Weighted clusters for the spin-1 Heisenberg model on the staggered dimer square lattice, J = (0.6, 1, 0.2)

Spins 1 sit on the infinite staggered dimer square lattice. Its 2D cell has two sites (A1, A2), and A2(−1,1) is A2 shifted by (−1,1) cells. Each cell's four bonds form three symmetry classes:
class 1, J₁ = 0.6: A1–A2 (making dimers)
class 2, J₂ = 1: A1–A2(−1,1) (making dimers)
class 3, J₃ = 0.2: A1–A2(−1,0), A1–A2(0,1) (making chains)
H = Σ J Sᵢ·Sⱼ counts each bond once, with ħ = 1. Bound the ground-state energy per site, e.

Bounds are rounded outwards (lower ones down, upper ones up). Unless stated otherwise, gaps and percentages come from the printed numbers.

Let c₁, c₂, c₃ be the means of ⟨S·S⟩ over each class. Then e = 0.3 c₁ + 0.5 c₂ + 0.2 c₃. Adding angular momenta shows c₁ + c₂ ≥ −3 on a two-arm star (A1, A2, A2(−1,1)) and c₂ + c₃ ≥ −3 on a two-arm star (A1, A2(−1,0), A2(−1,1)). Multiplying by 0.3 and 0.2 and summing gives e ≥ −1.5000.

Any state bounds e from above. These repeat a unit along the given cell vectors, perhaps with commuting or disjoint gates on top, so that interval arithmetic can evaluate them on the infinite lattice.
optimized unit | repeated by | e ≤
two unentangled spins | (1,0) (0,1) | −1 + 10⁻⁶
two spins with 4 commuting gates exp(−iθSᶻSᶻ), one a bond, in local axes | (1,0) (0,1) | −1.2048
two 10-site clusters | (3,−1) (1,3) | −1.2177
two 10-site clusters joined by three 3-site gates | (3,−1) (1,3) | −1.2308

For Anderson's cluster bound, spread one cell's total couplings, 0.6 for c₁, 1 for c₂ and 0.4 for c₃, over the matching terms in a cluster, to make an operator W. Averaged over its symmetry copies, ⟨W⟩ = 2e in the ground state, so e ≥ λ/2 for its lowest eigenvalue λ. The weights can be tuned, and other terms added with weights that cancel over equivalent places, since neither changes that average. These are five of 28 clusters tried with tuned weights, each the best trade-off of bound and simplicity in its size range, except IV, picked as a weaker contrast:
I, A1 with its four neighbours: A1, A2(−1,1), A2, A2(−1,0), A2(0,1)
II, A1 with its four neighbours and one further site: A1, A2(−1,1), A2, A1(1,−1), A2(−1,0), A2(0,1)
III, A1 with its four neighbours and two further sites: A1, A2(−1,1), A2, A1(−1,1), A1(1,−1), A2(−1,0), A2(0,1)
IV, a class-2 bond with its six neighbours: A1, A2(−1,1), A2, A1(−1,1), A1(−1,0), A1(0,1), A2(−1,0), A2(0,1)
V, a class-2 bond with its six neighbours and two further sites: A1, A2(−1,1), A2, A1(−1,1), A1(1,−1), A2(−2,2), A1(−1,0), A1(0,1), A2(−1,0), A2(0,1)

The table has certified lower bounds on e, with the number of free weights in brackets. The gap is from a row's best bound to the best trial state's energy, relative to that energy's magnitude, 1.2308.
cluster | sites | bonds by class | equal weights | tuned weights | added pair terms | added four-site terms | gap | seconds
I | 5 | 1+1+2 | −1.3561 | none free | −1.3445 (2) | none free | 9.2% | 0.1
II | 6 | 1+2+2 | −1.3504 | −1.3378 (1) | −1.3329 (6) | none free | 8.3% | 0.3
III | 7 | 2+2+2 | −1.4013 | −1.3325 (2) | −1.3314 (10) | none free | 8.2% | 0.5
IV | 8 | 4+1+4 | −1.4340 | −1.3472 (1) | −1.3321 (4) | none free | 8.2% | 0.8
V | 10 | 4+3+4 | −1.4614 | −1.3130 (2) | −1.3090 (8) | not run | 6.4% | 11
On V, tuned weights close 64% of the gap from −1.4614 and added pair terms 1.7%.

Number the sites of V from 1 to 10. Each row's terms share its weight evenly.
for | terms | equal weight | mean in a ground state of that W | tuned weight
c₁ | 1–3, 2–4 | 0.3 | −0.663 | 0.62
c₁ | 7–9, 8–10 | 0.3 | −1.767 | −0.02
c₂ | 1–2 | 1/3 | −1.569 | 0.74
c₂ | 3–5, 4–6 | 2/3 | −1.912 | 0.26
c₃ | 1–9, 1–10, 2–7, 2–8 | 0.4 | −0.989 | 0.4
Equal weights let c₁ be −1.767 on 7–9 but −0.663 on the equivalent 1–3. Tuning gives these two terms the weights −0.010 and 0.31, and both means become −1.188 in a mixture of the tuned W's lowest states. For total Sᶻ = 0, 1, 2, 3, 4, W's lowest levels are −2.6260, −2.6163, −2.5954, −2.5598, −2.5017, and no other sector goes below the least of them. With these rounded weights, interval Cholesky factorization proves W ≥ −2.6261, so e ≥ −1.3131. The table's −1.3130 comes from a separate certificate, with the weights tuned to seven decimals.

That optimum still tells apart operators that the lattice makes equivalent. Added terms equalize the sets (a) and (b) in turn, each the best of up to four tried, using two of the six further free weights.
set | added terms | mean just before its turn | weight
(a) | S·S on 1–7, 1–8, 2–9, 2–10 | 0.857 | −0.25
(a) | S·S on 3–9, 3–10, 4–7, 4–8 | 0.904 | 0.25
(b) | S·S on 1–4, 2–3 | 0.867 | 0.1
(b) | S·S on 1–5, 2–6 | 0.857 | −0.1
The five earlier weights are now 0.63, −0.03, 0.9, 0.1, 0.4. With this rounding, W ≥ −2.6188, so e ≥ −1.3094, a gain of 0.0037. With unrounded weights, the two steps bring 90% and 10% of the gain. The table's −1.3090 comes from a separate certificate, with all eight free weights tuned to seven decimals.

The best lower bound is the table's entry for V with added pair terms, whose certificate isn't printed. So −1.3090 ≤ e ≤ −1.2308, which is 0.2308 to 0.3090 below the unentangled state's −1. Quantum Monte Carlo on 968 sites at temperature 1/20 gives an uncertified −1.2527 ± 0.0002, 72% of the way from the lower bound to the upper.
uncertified mean | optimum of cluster V | best trial state | difference × coefficient in e
c₁ | −1.1700 | −1.1258 | 0.0133
c₂ | −1.5334 | −1.5180 | 0.0077
c₃ | −0.9562 | −0.6709 | 0.0571
The last column adds up to 0.0781, which differs from cluster V's gap of 0.0782 owing to rounding.

Retuning cluster III, without added terms, at other values of J₁ gives these bounds, beside its uncertified means:
J₁ | e ≥ | c₁ | c₂ | c₃
0 | −1.0777 | −0.01 | −1.87 | −0.72
0.2 | −1.1303 | −0.74 | −1.77 | −0.85
0.4 | −1.2207 | −1.03 | −1.66 | −0.92
0.8 | −1.4588 | −1.32 | −1.49 | −0.94
1 | −1.5956 | −1.41 | −1.41 | −0.92
1.4 | −1.8917 | −1.54 | −1.28 | −0.87
Used as a trial state at another J₁, the original ground state has energy e + (0.5 c₁)(J₁ − 0.6), which can't be below that row's bound. Since e ≤ −1.2308, J₁ = 1.4 gives c₁ ≥ (−1.8917 + 1.2308)/0.4 ≥ −1.653 and J₁ = 0 gives c₁ ≤ (−1.0777 + 1.2308)/(−0.3) ≤ −0.510.